H in a magnetic field of 1.5 and in a cavity of radius 4: finding a lower bound with a short, complete proof

An electron moves at distance r from a charge 1 fixed at the origin, and at distance ρ from the z axis. A magnetic field of strength 1.5 is parallel to z. In the symmetric gauge, and with spin left out, it adds 1.5²/8 times the squared distance from the axis. A hard wall confines it to r ≤ 4. E is the lowest level with angular momentum 0 about the z axis. In atomic units
  H = −∇²/2 + V, with V = 9ρ²/32 − 1/r.
A large variational calculation gives a computed E, which guides the searches but is not used in the proofs. The task is to prove a lower bound without a basis set, and to find an upper bound.

The configurations are 0 ≤ ρ ≤ r ≤ 4. The lowest state is unique and has no nodes, so it is a function of r and ρ. With Δ = ∇²,
  |∇r|² = 1, |∇ρ|² = 1, ∇r·∇ρ = ρ/r, Δr = 2/r, Δρ = 1/ρ.

The local energy of φ = exp(−S) is
  W = Hφ/φ = V + ΔS/2 − |∇S|²/2.
For any state ψ of this form, integration by parts gives ⟨ψ|H − W|ψ⟩ = ∫|∇ψ − ψ∇φ/φ|²/2 ≥ 0, so E ≥ inf W (Barta's inequality). Here S must be finite inside the region. It may have cusps, but no kink across a surface, which would add a delta function to W. To be checked by hand, the proof must be short, so allow at most 25 terms in the numerator of W minus a constant, as one fraction in r and ρ. Limits are for ε → 0⁺. Proved bounds are rounded outwards.

A beam search adds simple terms to S one at a time, within that limit, with constants sized from the variational calculation. At each step it keeps up to three forms of S, judged by their gap to the computed E and the length of the numerator, and in all it tries about 35. The steps below retrace the winning form, and show in hindsight that all but the last fall short of the final bound. Each new term is compared with others that are picked afterwards, from those that do clearly worse, or from the best few of those that are too long for the search.

Start with S = αr + β ln(16 − r²), for which
  W = (α − 1)/r + 9ρ²/32 − 3β/(16 − r²) − 2βr²/(16 − r²)² − (α − 2βr/(16 − r²))²/2.
A search over simple configurations finds a few that bound inf W from above.
  At r = 4 − ε, ρ = 1 (at the wall, at 14° to the axis), ε²W tends to C₁ = −β²/2 − β/2, which must not be negative.
  At r = 1, ρ = 0 (along the axis), W is W₁ = −α²/2 + 2αβ/15 − 2β²/225 + α − 47β/225 − 1.
So inf W ≤ W₁ + C₁/5 = −α²/2 + 2αβ/15 − 49β²/450 + α − 139β/450 − 1 = −34259/81000 − (15α − 2β − 15)²/450 − (90β + 79)²/81000. Whatever the coefficients, that is at most −0.42.

Some candidates for a term γf, with all the coefficients optimized (computed):
  f | terms in the numerator | best γ | inf W
  ln(3 + r²) | 15 | no gain (meaning under about 1% of what is left to gain)
  ln(2 + ρ²) | 21 | 0.29 | −0.32
  rρ² | 17 | 0.041 | −0.40
  r² | 11 | −0.040 | −0.49
  ρ²/(2 + r) | 26 | 0.46 | −0.35
The winning form has f = ln(2 + ρ²), for which Δf = 8/(2 + ρ²)², so that S = αr + β ln(16 − r²) + γ ln(2 + ρ²).
The optimum has α ≈ 1.00, β ≈ −0.373 and γ ≈ 0.289. To leave room to round the coefficients, aim for E ≥ −0.33. No short proof of that is found, nor of E ≥ −0.37, so settle for E ≥ −0.4.

Round the coefficients to fractions one at a time, optimizing the rest again. Repeat with larger denominators, and keep the shortest proof found. With S = r + ln(2 + ρ²)/5,
  ∂S/∂r = 1
  ∂S/∂ρ = 2ρ/(5(2 + ρ²))
  ΔS = 2/r + 4/(5(2 + ρ²)) − 4ρ²/(5(2 + ρ²)²)
Multiply W + 0.4 by D = 800r(2 + ρ²)², which is positive, one part at a time:
  D(V + 0.4) = −3200 + 1280r − 3200ρ² + 2180rρ² − 800ρ⁴ + 1220rρ⁴ + 225rρ⁶
  DΔS/2 = 3200 + 640r + 3200ρ² + 800ρ⁴
  D|∇S|²/2 = 400r(2 + ρ²)² + 320ρ²(2 + ρ²) + 64rρ²
    = 1600r + 640ρ² + 1664rρ² + 320ρ⁴ + 400rρ⁴
  N = D(W + 0.4) = 320r − 640ρ² + 516rρ² − 320ρ⁴ + 820rρ⁴ + 225rρ⁶
Put r = 4 − 4w + 4vw and ρ = 4v, with 0 ≤ v ≤ 1 and 0 ≤ w ≤ 1. Then
  N = 1280 − 1280w + 22784v² + 1280vw − 33024v²w + 757760v⁴ + 33024v³w − 839680v⁴w + 3686400v⁶ + 839680v⁵w − 3686400v⁶w + 3686400v⁷w
Rounding each coefficient down gives N ≥ 20Q, where
  Q = 64 − 64w + 1135v² + 64vw − 1655v²w + 37850v⁴ + 1650v³w − 42000v⁴w + 184000v⁶ + 41950v⁵w − 184500v⁶w + 184000v⁷w
    = 2v(1 − 7v)²(23 + 50v + 350v²w) + (1 − w)(32 + 1196v² + 31773v⁴ + 176850v⁶) + 7650v⁵w(1 − v) + (1 − v)²(1 − w)(32 + 427v²) + 18v + 24v² + 750v⁴ + 96v³w + 7150v⁶ + 184000v⁷w
In the final forms, every term is a product of squares and of factors that are nonnegative in the allowed ranges, so W ≥ −0.4 everywhere, and E ≥ −0.4.

For an upper bound, try ψ = P, with P equal to (16 − r²) times a polynomial. With the parameters optimized (computed), a constant polynomial gives 0.781. Add up to three more terms, one at a time, for as long as each closes at least 5% of the gap to the computed E and leaves the working short.
For the first of them, eight candidates are tried. The best, and a few of those that do clearly worse, would give:
  r² − ρ²: 0.779
  r³: 0.408
  r: 0.114
Keep r.
The other seven are tried for the next term, and are listed in the same way:
  r²: −0.123
  r⁴: −0.051
  r² − ρ²: 0.079
Keep r².
The other six are tried for the next term, and are listed in the same way:
  ρ²: −0.130
  r³: −0.165
  ρ⁴: −0.129
Keep r³.

Take S = 0 and P = (16 − r²)(71 − 62r + 19r² − 2r³). By the variational principle E ≤ ⟨WP² + |∇P|²/2⟩/⟨P²⟩, where ⟨X⟩ is the mean of X over the allowed region. Here
  W = V + ΔS/2 − |∇S|²/2 = 9ρ²/32 − 1/r
  P² = 1290496 − 2253824r + 1513440r² − 394112r³ − 48399r⁴ + 56220r⁵ − 11922r⁶ − 208r⁷ + 481r⁸ − 76r⁹ + 4r¹⁰
  |∇P|²/2 = 2(496 − 233r − 45r² + 38r³ − 5r⁴)²
Averaged over directions, ρ² → 2r²/3. The radial integral has the weight r², with r from 0 to 4. Every integrand is then a polynomial.
With the exact means, ⟨P²⟩ ≈ 9328.6 and ⟨WP² + |∇P|²/2⟩ ≈ −1539.3, which proves E ≤ −0.165.

Together, −0.4 ≤ E ≤ −0.165, a window of 0.235.